Is there a gap in a four-state chain with the moves 21 ↔ 30, 22 ↔ 31 and 23 ↔ 32?

Each site of an infinite chain has the states |0⟩, |1⟩, |2⟩, |3⟩, and H = Σhᵢ, where hᵢ acts on 2 consecutive sites as P₁ + P₂ + P₃ + 2P₄, with orthogonal projectors on
P₁: |21⟩ − 2|30⟩
P₂: 2|22⟩ − |31⟩
P₃: |23⟩ + |32⟩
P₄: |33⟩
Bound Δ, the infimum of the positive spectrum over all finite defects and domain walls between zero-energy states.

All bounds are rounded outwards (lower ones down, upper ones up). The percentage width comes from the printed bounds, as does the percentage after “at least”, which is rounded down.

The moves conserve the count N(1) + 2N(2) + 3N(3). Up to period 3, the repeating patterns on which no term acts are 0, 1, 01, 02, 001, 002, 011 and 012.

Upper bounds. H maps a finite defect in such patterns only to other shapes and positions of it, and any positive level among these is at least Δ. A search of hundreds of defects for low levels gave these examples:
- …000 3 111…, …000 22 111…, …000 230 111… and …000 320 111… form a closed class, which stays in place. On it 10H = [[2,−4,0,0], [−4,10,−4,0], [0,−4,13,5], [0,0,5,5]]. Here there is 1 zero mode, and the next level is (5 − √14)/5 ≤ 0.2517.
- …000 33 000…, …000 321 000…, …000 231 000…, …000 222 000… and …000 312 000… form a closed class, which stays in place. On it 10H = [[28,−4,0,0,0], [−4,7,5,0,0], [0,5,7,−4,0], [0,0,−4,16,−4], [0,0,0,−4,2]]. Here the lowest level is at most 0.03165.
- …000 23 111… belongs to a closed class of 10 shapes, which stays in place. Here the lowest level is at most 0.0314128.

On 3 sites, h₁+h₂ splits the strings on which it acts into connected classes:
021 030 (and 10 more with this spectrum): [[1,−2], [−2,4]]/5, eigenvalues 0, 1
033 (and 1 more with this spectrum): 2
221 230 311 320: [[10,−4,−4,0], [−4,13,0,5], [−4,0,2,0], [0,5,0,5]]/10, characteristic polynomial x(x − 1)(25x² − 50x + 11), eigenvalues 0, (5 − √14)/5, 1, (5 + √14)/5
222 231 312 321 330: [[16,−4,−4,0,0], [−4,7,0,5,0], [−4,0,2,0,0], [0,5,0,7,−4], [0,0,0,−4,28]]/10, characteristic polynomial 125x⁵ − 750x⁴ + 1445x³ − 980x² + 156x − 4, eigenvalues 0.0316, 0.180, 1.05, 1.86, …
223 232 313 322 331: [[13,5,−4,0,0], [5,10,0,5,0], [−4,0,2,0,0], [0,5,0,13,−4], [0,0,0,−4,22]]/10, characteristic polynomial 100x⁵ − 600x⁴ + 1255x³ − 1060x² + 297x − 8, eigenvalues 0.0300, 0.478, 1.27, 1.83, …
233 323 332: [[5,1,0], [1,2,1], [0,1,5]]/2, characteristic polynomial (2x − 5)(2x² − 7x + 4), eigenvalues (7 − √17)/4, 5/2, (7 + √17)/4
333: 4

Lower bounds. Let εₘ be the least nonzero level of m consecutive terms with open ends. Terms more than 1 apart commute, so their products are ≥ 0, and ‖h‖ ≤ 2. Squaring the block and adding its translates, as Knabe did, then gives Δ ≥ (mεₘ − 2)/(m − 1), which no length below makes positive. More flexibly, a semidefinite program makes Σᵢⱼhᵢhⱼ/(m − |i − j|) − γΣhᵢ/m + Y⊗1 − 1⊗Y ≥ 0 on the block, where Y acts on the excited states of m − 1 terms, within each class of strings that they connect. Over all translates Y cancels and only distant products are missing, so H² ≥ γH and Δ ≥ γ.
m | largest matrix | εₘ ≥ | in the class of | unknowns in Y | γ | seconds
2 | 5 | 0.0300 | 223 | 4 | fails (≈ −0.91) | 0.02
3 | 14 | 0.0300 | 0223 | 56 | 0.0277 | 0.2
4 | 40 | 0.0300 | 00223 | 496 | 0.0314127 | 0.7
5 | 118 | 0.0300 | 000223 | – | not run | 0.1

What mattered at m = 4. Each version of that inequality is limited by a worst block state (uncertified), whose products at distance 0, 1, … add up to about the best γ, in units of its energy. With Y = 0 it has 13, 27, 30, 30% of its energy on successive terms (averaged over degenerate states), whereas Y forces equal shares.
version | % of its energy in the leading parts of h | products by distance | γ
Y = 0 | P₁: 54, P₄: 28, P₃: 9, P₂: 9 | 1.277, −1.647, ≈0, ≈0 | none
no products beyond distance 1 | P₂: 42, P₃: 37, P₁: 14, P₄: 7 | 1.074, −1.141 | none
full | P₁: 41, P₂: 23, P₃: 19, P₄: 17 | 1.1736, −1.1422, ≈0, ≈0 | 0.0314127

So 0.0314127 ≤ Δ ≤ 0.0314128, a width of under 0.001% of the upper bound. The level ε₅ ≤ 0.0301, with ≈0, ≈0, ≈0, 49, 51% of its energy on successive terms (averaged over its degenerate states), lies at least 4.1% below Δ: the ends put it inside the bulk gap.